# What squares of pair operators can't prove: 4 electrons in 5 orbitals of TiN⁻ at 1.43 Å

TiN⁻, with its nuclei 1.43 Å apart along z. We keep 4 electrons in 5 localized RHF/def2-TZVP orbitals, and freeze the other 26. Filled in the mean field: 1 = σ(Ti–N), 2 = πx(Ti–N). Empty: 3 = σ*(Ti–N), 4 = πx*(Ti–N), 5 = dxy(Ti).

H = Σ h_pq E_pq + ½ Σ (pq|rs) (E_pq E_rs − δ_qr E_ps), where E_pq = a†_p↑ a_q↑ + a†_p↓ a_q↓. It is defined by these rounded integrals, in millihartree, with h_pq = h_qp and (pq|rs) = (qp|rs) = (rs|pq). Any others are zero.
h11 = −2192, h22 = −1798, h33 = −1375, h44 = −1391, h55 = −1363, h13 = 223, h24 = 71
(11|11) = 688, (11|22) = 528, (11|33) = 597, (11|44) = 542, (11|55) = 490, (22|22) = 537, (22|33) = 481, (22|44) = 466, (22|55) = 380, (33|33) = 569, (33|44) = 521, (33|55) = 476, (44|44) = 566, (44|55) = 531, (55|55) = 632
(12|12) = 40, (13|13) = 161, (14|14) = 14, (15|15) = 10, (23|23) = 20, (24|24) = 121, (25|25) = 8, (34|34) = 18, (35|35) = 12, (45|45) = 19
(11|13) = −57, (11|24) = −1, (22|13) = −94, (22|24) = −75, (33|13) = −18, (33|24) = 5, (44|13) = 37, (44|24) = 48, (55|13) = 104, (55|24) = 113
(12|14) = −6, (12|23) = −21, (12|34) = 17, (13|24) = 112, (14|23) = 12, (14|34) = 2, (15|35) = 10, (23|34) = −5, (25|45) = 10

Proved bounds are rounded outwards, and gaps and percentages come from the printed numbers. Means, estimates and other approximate numbers below are rounded one at a time, so a list of them can miss its exact total in the last digit, and one that shows as zero may just be small.

A lower bound L on the lowest energy E of 4 electrons is proved by writing H − L as a sum of squares |A|² = A†A, plus terms that vanish for 4 electrons. Suppose that each A is a linear combination of annihilators and products of two annihilators, or is the adjoint of one. These are the D and Q conditions on the two-electron density matrix. How high can L be? It can't exceed the mean of H under any linear rule for taking means that gives 1 the mean 1, those vanishing terms the mean 0, and each such square a nonnegative mean, even if no state has those means. The aim is to build such a rule by hand, with as low an energy as possible, and then to find a square of another type that rules it out.

## How pairs couple

The mean-field determinant Φ = |22000⟩ has the energy −2·2192 − 2·1798 + 688 + 537 + 4·528 − 2·40 = −4723. Let P_pp = a_p↓ a_p↑ and P_pq = a_q↓ a_p↑ + a_p↓ a_q↑ remove singlet pairs, and let R_pq = (√2 a_q↑ a_p↑, a_q↓ a_p↑ + a_q↑ a_p↓, √2 a_q↓ a_p↓) remove a triplet pair. Write P12 for P_pq with p = 1 and q = 2, and so on. Each of these operators with p ≠ q is √2 times a normalized one.

H moves a normalized pair from the filled orbitals i, j to the empty orbitals a, b with the amplitude (ia|jb) + (ib|ja) for a singlet and (ia|jb) − (ib|ja) for a triplet, except that each doubly occupied orbital brings a factor 1/√2. Where that factor occurs once, we use 0.7, which keeps the numbers rational and just shrinks that excitation by 1%.

| singlet from | to 33 | to 34 | to 35 | to 44 | to 45 | to 55 |
| --- | --- | --- | --- | --- | --- | --- |
| 11 | 161 | 0 | 0 | 14 | 0 | 10 |
| 12 | 0 | 124 | 0 | 0 | 0 | 0 |
| 22 | 20 | 0 | 0 | 121 | 0 | 8 |

| triplet from | to 34 | to 35 | to 45 |
| --- | --- | --- | --- |
| 12 | 100 | 0 | 0 |

## A density matrix that no state has

In a real state, each excitation with the amplitude t has to be paid for with a probability t² of being excited. But pair operators can't tell whether several excitations share the same probability. Choose some filled orbitals and as many empty ones, and let Ω be Φ with all the electrons of the first moved into the second. Match the pairs in the first set one-to-one with those in the second, singlets with singlets and triplets with triplets, and let χ be the sum of those pair excitations of Φ, each with the sign that lowers the energy. Then take means with
ρ = (|Φ⟩⟨Φ| + t |χ⟩⟨Φ| + t |Φ⟩⟨χ| + t² |Ω⟩⟨Ω|)/(1 + t²).
With two or more orbitals in each set, this isn't a positive operator. But if A removes two electrons, with the vectors of coefficients x on the chosen filled pairs and y on the chosen empty ones, then |AΦ| ≥ |x|, |AΩ| ≥ |y| and |⟨Aχ|AΦ⟩| ≤ |x||y|. So the mean of |A|² is at least (|x| − t|y|)²/(1 + t²) ≥ 0. The same holds if A adds two, with x and y exchanged, and operators that add or remove one electron don't see χ at all. With v = −⟨χ|H|Φ⟩, which is the sum of the sizes of the matched amplitudes with each triplet counted three times, and Δ for the energy of Ω above Φ, the mean of H lies (2tv − t²Δ)/(1 + t²) below that in Φ. The best t makes this √(Δ²/4 + v²) − Δ/2. Of the choices that empty just one orbital, the table has only the main ones.

| emptied | filled | v for the best matching | Δ | lowering |
| --- | --- | --- | --- | --- |
| 1 | 3 | 161 | 1367 | 18.7 |
| 2 | 4 | 121 | 951 | 15.2 |
| 12 | 34 | 161 + 124 + 121 + 3·100 = 706 | 2374 | 194.1 |
| 12 | 35 | 161 + 8 = 169 | 2328 | 12.2 |
| 12 | 45 | 10 + 121 = 131 | 2499 | 6.8 |

The best choice has Ω = |00220⟩ and
χ = (−P33†P11 − 0.5 P34†P12 − P44†P22 − 0.5 R34†·R12) Φ.
The best t is the unrounded lowering divided by v, so take t = 0.27. The mean of H is then −4723 − 208.1754/1.0729 ≤ −4917.0, and no proof from these squares can give a higher L.

For comparison, diagonalizing gives E ≈ −4782.2, and solving the semidefinite program shows that the best such proof gives L ≈ −4942.8 (both computed, not proved). So the true correlation energy is about 59.2, these squares allow 219.8, and ρ accounts for 84% of the difference.

## Looking for a square that it makes negative

The flaw in ρ is that one rare event, Ω, supports many excitations at once. An operator that undoes one electron's excitation can see that, because it meets every pair excitation that this electron is part of. So try squares of A + Σ c B, where A is E_ia, or the spin vector S_ia = ½ a_i† σ a_a with σ the Pauli matrices, and each B is an excitation E_bj or S_bj. Here i and j are among the orbitals that Ω empties, and a and b among those that it fills. Leaving out the factor 1/(1 + t²), the mean of |E_ia|² is 2t², from Ω, that of |E_bj|² is 2, from Φ, and that of E_ia†E_bj is t m, where m = ⟨χ|E_ai E_bj|Φ⟩. Different B have no cross terms. The best coefficients are therefore c = −t m/2, and leave (2 − Σ m²/2) t². For spin vectors, with m = ⟨χ|S_ai·S_bj|Φ⟩, each 2 becomes 1.5.

| A | m | lowest mean, divided by t² |
| --- | --- | --- |
| E13 | −2 with E31, −4 with E42 | −8.00 |
| E24 | −4 with E31, −2 with E42 | −8.00 |

The lowest mean is exactly zero for the other choices of A, which are E14, E23, S13, S14, S23 and S24.

So ρ fails the G condition. Take the square |E13 + 0.27 E31 + 0.54 E42|². Its values in Φ, between Φ and χ, and in Ω are 0.729, −2.7 and 2, so its mean is
(0.729 − 5.4 t + 2 t²)/(1 + t²) ≈ −0.54.
A square can't have a negative mean in any state, so no state, pure or mixed, has the one- and two-electron density matrices of ρ.

## What such squares add to the proof

A square can raise L only if it is negative under every rule that reaches L, and it stays useful in a tight proof only if it is nearly zero in the true ground state. These can pull apart, so beside each of the most negative ones, up to five in all, try the same operators with the coefficients that make it smallest in the ground state. The last column is the rise in the best L when that one square is allowed too (computed, not proved).

| operator to square | mean with ρ | mean in the ground state | rise in L |
| --- | --- | --- | --- |
| E13 + 0.27 E31 + 0.54 E42 | −0.544 | 0.406 | 47.2 |
| E13 + 0.09 E31 + 0.13 E42 | −0.170 | 0.004 | 42.5 |
| E24 + 0.54 E31 + 0.27 E42 | −0.544 | 0.404 | 35.1 |
| E24 + 0.13 E31 + 0.11 E42 | −0.182 | 0.013 | 6.3 |

## Result

It is proved that squares of pair operators alone can't give a bound above −4917.0 for this Hamiltonian, which is about 135 millihartree below the computed E. With all the squares in the last table they would give about −4889.7, and with every square of a one-electron operator (the full G condition) about −4783.8.

# The same method for 4 electrons in 5 orbitals of TiN⁻ at 1.90 Å

TiN⁻, with its nuclei 1.90 Å apart along z. We keep 4 electrons in 5 localized RHF/def2-TZVP orbitals, and freeze the other 26. Filled in the mean field: 1 = σ(Ti–N), 2 = πx(Ti–N). Empty: 3 = σ*(Ti–N), 4 = πx*(Ti–N), 5 = dxy(Ti).

H = Σ h_pq E_pq + ½ Σ (pq|rs) (E_pq E_rs − δ_qr E_ps), where E_pq = a†_p↑ a_q↑ + a†_p↓ a_q↓. It is defined by these rounded integrals, in millihartree, with h_pq = h_qp and (pq|rs) = (qp|rs) = (rs|pq). Any others are zero.
h11 = −1817, h22 = −1451, h33 = −1198, h44 = −1259, h55 = −1133, h13 = 195, h24 = 153
(11|11) = 614, (11|22) = 467, (11|33) = 482, (11|44) = 457, (11|55) = 383, (22|22) = 441, (22|33) = 390, (22|44) = 417, (22|55) = 337, (33|33) = 524, (33|44) = 488, (33|55) = 494, (44|44) = 511, (44|55) = 491, (55|55) = 632
(12|12) = 34, (13|13) = 146, (14|14) = 12, (15|15) = 6, (23|23) = 11, (24|24) = 140, (25|25) = 7, (34|34) = 15, (35|35) = 18, (45|45) = 17
(11|13) = −85, (11|24) = −49, (22|13) = −61, (22|24) = −65, (33|13) = 49, (33|24) = 54, (44|13) = 39, (44|24) = 42, (55|13) = 128, (55|24) = 137
(12|14) = −9, (12|23) = −11, (12|34) = 14, (13|24) = 121, (14|23) = 11, (14|34) = −1, (15|35) = 10, (23|34) = −1, (25|45) = 10

A lower bound L on the lowest energy E of 4 electrons is proved by writing H − L as a sum of squares |A|² = A†A, plus terms that vanish for 4 electrons. Suppose that each A is a linear combination of annihilators and products of two annihilators, or is the adjoint of one.

## How pairs couple

The mean-field determinant Φ = |22000⟩ has the energy −2·1817 − 2·1451 + 614 + 441 + 4·467 − 2·34 = −3681.

| singlet from | to 33 | to 34 | to 35 | to 44 | to 45 | to 55 |
| --- | --- | --- | --- | --- | --- | --- |
| 11 | 146 | 0 | 0 | 12 | 0 | 6 |
| 12 | 0 | 132 | 0 | 0 | 0 | 0 |
| 22 | 11 | 0 | 0 | 140 | 0 | 7 |

| triplet from | to 34 | to 35 | to 45 |
| --- | --- | --- | --- |
| 12 | 110 | 0 | 0 |

## A density matrix that no state has

Of the choices that empty just one orbital, the table has only the main ones.

| emptied | filled | v for the best matching | Δ | lowering |
| --- | --- | --- | --- | --- |
| 1 | 3 | 146 | 886 | 23.4 |
| 2 | 4 | 140 | 458 | 39.4 |
| 12 | 34 | 146 + 132 + 140 + 3·110 = 748 | 1724 | 279.3 |
| 12 | 35 | 146 + 7 = 153 | 2115 | 11.0 |
| 12 | 45 | 6 + 140 = 146 | 1970 | 10.8 |

The best choice has Ω = |00220⟩ and
χ = (−P33†P11 − 0.5 P34†P12 − P44†P22 − 0.5 R34†·R12) Φ.
The best t is the unrounded lowering divided by v, so take t = 0.37. The mean of H is then −3681 − 317.5044/1.1369 ≤ −3960.2, and no proof from these squares can give a higher L.

For comparison, diagonalizing gives E ≈ −3779.0, and solving the semidefinite program shows that the best such proof gives L ≈ −4044.5 (both computed, not proved). So the true correlation energy is about 98.0, these squares allow 363.5, and ρ accounts for 68% of the difference.

## Looking for a square that it makes negative

| A | m | lowest mean, divided by t² |
| --- | --- | --- |
| E13 | −2 with E31, −4 with E42 | −8.00 |
| E24 | −4 with E31, −2 with E42 | −8.00 |

The lowest mean is exactly zero for the other choices of A, which are E14, E23, S13, S14, S23 and S24.

So ρ fails the G condition. Take the square |E13 + 0.37 E31 + 0.74 E42|². Its values in Φ, between Φ and χ, and in Ω are 1.369, −3.7 and 2, so its mean is
(1.369 − 7.4 t + 2 t²)/(1 + t²) ≈ −0.96.
A square can't have a negative mean in any state, so no state, pure or mixed, has the one- and two-electron density matrices of ρ.

## What such squares add to the proof

The last column is the rise in the best L when that one square is allowed too (computed, not proved).

| operator to square | mean with ρ | mean in the ground state | rise in L |
| --- | --- | --- | --- |
| E13 + 0.37 E31 + 0.74 E42 | −0.963 | 0.796 | 14.9 |
| E13 + 0.1 E31 + 0.18 E42 | −0.283 | 0.021 | 0.0 |
| E24 + 0.74 E31 + 0.37 E42 | −0.963 | 0.768 | 3.9 |
| E24 + 0.17 E31 + 0.21 E42 | −0.347 | 0.048 | 2.8 |

## Result

It is proved that squares of pair operators alone can't give a bound above −3960.2 for this Hamiltonian, which is about 181 millihartree below the computed E. With all the squares in the last table they would give about −4029.6, and with every square of a one-electron operator (the full G condition) about −3784.3.

# The same method for 4 electrons in 5 orbitals of TiN⁻ at 3.30 Å

TiN⁻, with its nuclei 3.30 Å apart along z. We keep 4 electrons in 5 localized RHF/def2-TZVP orbitals, and freeze the other 26. Filled in the mean field: 1 = σ(Ti–N), 2 = πx(Ti–N). Empty: 3 = σ*(Ti–N), 4 = πx*(Ti–N), 5 = dxy(Ti).

H = Σ h_pq E_pq + ½ Σ (pq|rs) (E_pq E_rs − δ_qr E_ps), where E_pq = a†_p↑ a_q↑ + a†_p↓ a_q↓. It is defined by these rounded integrals, in millihartree, with h_pq = h_qp and (pq|rs) = (qp|rs) = (rs|pq). Any others are zero.
h11 = −1175, h22 = −1057, h33 = −950, h44 = −980, h55 = −793, h13 = 216, h24 = 230
(11|11) = 419, (11|22) = 355, (11|33) = 344, (11|44) = 336, (11|55) = 256, (22|22) = 359, (22|33) = 317, (22|44) = 350, (22|55) = 272, (33|33) = 398, (33|44) = 391, (33|55) = 409, (44|44) = 434, (44|55) = 436, (55|55) = 632
(12|12) = 17, (13|13) = 149, (14|14) = 10, (15|15) = 4, (23|23) = 10, (24|24) = 184, (25|25) = 6, (34|34) = 13, (35|35) = 14, (45|45) = 16
(11|13) = −95, (11|24) = −82, (22|13) = −63, (22|24) = −74, (33|13) = 25, (33|24) = 44, (44|13) = 27, (44|24) = 44, (55|13) = 141, (55|24) = 179
(12|14) = −7, (12|23) = −6, (12|34) = 11, (13|24) = 146, (14|23) = 10, (14|34) = −1, (15|35) = 8, (25|45) = 10

A lower bound L on the lowest energy E of 4 electrons is proved by writing H − L as a sum of squares |A|² = A†A, plus terms that vanish for 4 electrons. Suppose that each A is a linear combination of annihilators and products of two annihilators, or is the adjoint of one.

## How pairs couple

The mean-field determinant Φ = |22000⟩ has the energy −2·1175 − 2·1057 + 419 + 359 + 4·355 − 2·17 = −2300.

| singlet from | to 33 | to 34 | to 35 | to 44 | to 45 | to 55 |
| --- | --- | --- | --- | --- | --- | --- |
| 11 | 149 | 0 | 0 | 10 | 0 | 4 |
| 12 | 0 | 156 | 0 | 0 | 0 | 0 |
| 22 | 10 | 0 | 0 | 184 | 0 | 6 |

| triplet from | to 34 | to 35 | to 45 |
| --- | --- | --- | --- |
| 12 | 136 | 0 | 0 |

## A density matrix that no state has

Of the choices that empty just one orbital, the table has only the main ones.

| emptied | filled | v for the best matching | Δ | lowering |
| --- | --- | --- | --- | --- |
| 1 | 3 | 149 | 291 | 62.8 |
| 2 | 3 | 10 | −55 | 56.8 |
| 2 | 4 | 184 | 167 | 118.6 |
| 12 | 34 | 149 + 156 + 184 + 3·136 = 897 | 810 | 579.2 |
| 12 | 35 | 149 + 6 = 155 | 1452 | 16.4 |
| 12 | 45 | 4 + 184 = 188 | 1532 | 22.7 |

The best choice has Ω = |00220⟩ and
χ = (−P33†P11 − 0.5 P34†P12 − P44†P22 − 0.5 R34†·R12) Φ.
The best t is the unrounded lowering divided by v, so take t = 0.65. The mean of H is then −2300 − 823.875/1.4225 ≤ −2879.1, and no proof from these squares can give a higher L.

For comparison, diagonalizing gives E ≈ −2535.4, and solving the semidefinite program shows that the best such proof gives L ≈ −3123.6 (both computed, not proved). So the true correlation energy is about 235.4, these squares allow 823.6, and ρ accounts for 58% of the difference.

## Looking for a square that it makes negative

| A | m | lowest mean, divided by t² |
| --- | --- | --- |
| E13 | −2 with E31, −4 with E42 | −8.00 |
| E24 | −4 with E31, −2 with E42 | −8.00 |

The lowest mean is exactly zero for the other choices of A, which are E14, E23, S13, S14, S23 and S24.

So ρ fails the G condition. Take the square |E13 + 0.65 E31 + 1.3 E42|². Its values in Φ, between Φ and χ, and in Ω are 4.225, −6.5 and 2, so its mean is
(4.225 − 13 t + 2 t²)/(1 + t²) ≈ −2.4.
A square can't have a negative mean in any state, so no state, pure or mixed, has the one- and two-electron density matrices of ρ.

## What such squares add to the proof

The last column is the rise in the best L when that one square is allowed too (computed, not proved).

| operator to square | mean with ρ | mean in the ground state | rise in L |
| --- | --- | --- | --- |
| E13 + 0.65 E31 + 1.3 E42 | −2.376 | 2.135 | 2.6 |
| E13 + 0.16 E31 − 0.11 E42 | 0.757 | 0.077 | 0.0 |
| E24 + 1.3 E31 + 0.65 E42 | −2.376 | 4.118 | 1.8 |
| E24 − 0.03 E31 + 0.01 E42 | 0.687 | 0.271 | 1.3 |

## Result

It is proved that squares of pair operators alone can't give a bound above −2879.1 for this Hamiltonian, which is about 344 millihartree below the computed E. With all the squares in the last table they would give about −3121.0, and with every square of a one-electron operator (the full G condition) about −2564.6.